Is there a complete gap above band 2 of a hexagonal lattice with plane group p6mm?

An atom in the infinite continuum has H = −∇² + V with

V = [cos x + cos y + cos(x − y)] − 0.8 [cos(2x − y) + cos(x − 2y) + cos(x + y)] + 0.4 [cos 2x + cos 2y + cos(2x − 2y)].

The coordinates are the phases bᵢ·r of the cell's reciprocal basis, so ∇² = ∂x² + ∂x∂y + ∂y², with energies in units of ħ²b₁²/2m. Reciprocal vectors G = (h, j) have integer entries, and |G|² = h² + hj + j². Bound Δ = min E₃(k) − max E₂(k), over the whole Brillouin zone of the primitive cell.

Bounds are rounded outwards (lower ones down, upper ones up), and squared distances are rounded up. Percentages and bounds on Δ come from the printed numbers, unless marked “before rounding” or “by slope”.

Term by term V ≥ −(1×3 + 0.8×3 + 0.4×3) = −6.6, and subdividing the cell proves V ≥ v = −4.51. Treated as separate oscillators (uncertified), the wells give Δ ≈ 3.3.

well at (in units of π) | per primitive cell | V | curvatures κ | quanta √(2κ) | lowest level
(2/3, 4/3) | 2 | −4.50 | 5.55, 5.55 | 3.33, 3.33 | −1.17

Symmetry and time reversal leave 1/12 of the zone, a triangle with corners Γ = (0, 0), M = (1/2, 0) and K = (1/3, 1/3), where |k|² ≤ 1/3. Plane waves up to a cutoff give upper bounds. On the rest H(k) ≥ d(G) = (|G| − |k|max)² − 4.51. If every d exceeds 0.7, subtracting Σ V|G⟩⟨G|V/(d − 0.7) over them (Schur) gives a lower matrix, whose levels below 0.7 are lower bounds at every k. Where a coarse search puts the edges, the two matrices give:

G² up to | waves | least d | E₂ at Γ | E₃ at K
3 | 13 | (√4 − 0.577)² − 4.51 ≈ −2.5 | ≤ −0.99, no lower bound | ≤ 0.79, no lower bound
4 | 19 | (√7 − 0.577)² − 4.51 ≈ −0.2 | ≤ −1.34, no lower bound | ≤ 0.73, no lower bound
13 | 55 | (√16 − 0.577)² − 4.51 ≈ 7.2 | [−1.5329, −1.5268] | [0.4901, 0.5002]
27 | 97 | (√28 − 0.577)² − 4.51 ≈ 17.7 | [−1.52931, −1.52927] | [0.49429, 0.49436]

With 97 waves, the symmetry points and corners show that Δ ≤ 0.5 + 1.53 = 2.03:

k | levels for V = 0 | lower bands, roughly | E₂ | E₃
Γ | 0, 1 (×6) | −1.6 | [−1.53, −1.52] | [0.61, 0.62]
M | 1/4 (×2), 3/4 (×2) | −1.6 | [−1.57, −1.56] | [0.54, 0.55]
K | 1/3 (×3) | −1.6 | [−1.59, −1.58] | [0.49, 0.50]

In between, use that H(k) − |k|² is affine in k. Cut the domain into six cells and freeze the two lowest states of each centre. Their top Ritz value is at least E₂ and convex in k, so the corners prove E₂ ≤ −1.51:

corners | top Ritz value there
Γ, (1/8, 0), (1/12, 1/12) | −1.51, −1.53, −1.52
(1/12, 1/12), (1/4, 0), (1/6, 1/6) | −1.52, −1.53, −1.54
(1/8, 0), (1/4, 0), (1/12, 1/12) | −1.53, −1.53, −1.52
(1/6, 1/6), (1/3, 1/12), K | −1.53, −1.54, −1.55
(1/4, 0), M, (1/6, 1/6) | −1.53, −1.53, −1.52
(1/3, 1/12), M, K | −1.55, −1.54, −1.54

For E₃, cut the domain afresh, and in each cell add to the lower matrix a large multiple of the projector on the centre's two lowest states. That has rank two, so the least eigenvalue μ is still at most E₃. For any point c, μ − |k − c|² is concave in k, so its least value at the corners bounds the whole cell. With rounded entries this gives E₃ ≥ 0.47:

corners | μ there | c | squared distance to c | least difference
Γ, (1/4, 0), (1/6, 1/6) | 0.57, 0.56, 0.54 | (0.11, 0.11) | 0.04, 0.02, 0.01 | 0.53
(1/6, 1/6), (1/3, 1/12), (1/4, 1/4) | 0.54, 0.53, 0.50 | (1/4, 1/4) | 0.03, 0.03, 0 | 0.50
(1/4, 0), M, (1/6, 1/6) | 0.56, 0.54, 0.53 | (0.31, 0.09) | 0.02, 0.03, 0.02 | 0.51
(1/4, 1/4), (1/3, 1/12), K | 0.50, 0.52, 0.48 | (0.33, 0.29) | 0.02, 0.05, 0.01 | 0.47
(1/3, 1/12), (5/12, 1/6), K | 0.53, 0.51, 0.48 | (0.33, 0.31) | 0.06, 0.02, 0.01 | 0.47
(1/3, 1/12), M, (5/12, 1/6) | 0.53, 0.53, 0.50 | (5/12, 1/6) | 0.03, 0.03, 0 | 0.50

Conversely, E₂ ≥ −1.52931 at Γ and E₃ ≤ 0.49436 at K, so Δ ≤ 2.02367. The slack is the distance to that, as a share of its size. Now bisect the worst cell repeatedly, each half keeping its parent's bound if that is better. Here the corner values and distances aren't rounded. For comparison, the last column uses only that √(E + 4.51) has slope at most 1 in k, with at least as many cells.

cells | max E₂ ≤ | min E₃ ≥ | Δ ≥ | slack | time | Δ ≥, by slope
1 + 1 | −1.39 | 0.38 | 1.77 | 13% | 8 ms | −0.66
6 + 6 | −1.519 | 0.482 | 2.001 | 1.1% | 63 ms | 0.76
24 + 24 | −1.52927 | 0.49427 | 2.02354 | 0.0064% | 0.3 s | 1.45

So 2.02354 ≤ Δ ≤ 2.02367, and the gap is complete. Before rounding, the cutoff's uncertainty in the two levels behind the upper bound makes up 82% of this interval. Discarding the cells whose bounds rule them out puts the minimum within 0.019 of K, up to symmetry. The oscillator estimate is about 1.6 times the gap.

The same proof at other depths gives:

V scaled by | max E₂ | min E₃ | Δ
0.25 | [0.45, 0.46] | [0.54, 0.55] | [0.08, 0.10]
0.5 | [−0.16, −0.15] | [0.65, 0.66] | [0.80, 0.82]
0.75 | [−0.82, −0.81] | [0.63, 0.64] | [1.44, 1.46]
1 | [−1.52931, −1.52927] | [0.49427, 0.49436] | [2.02354, 2.02367]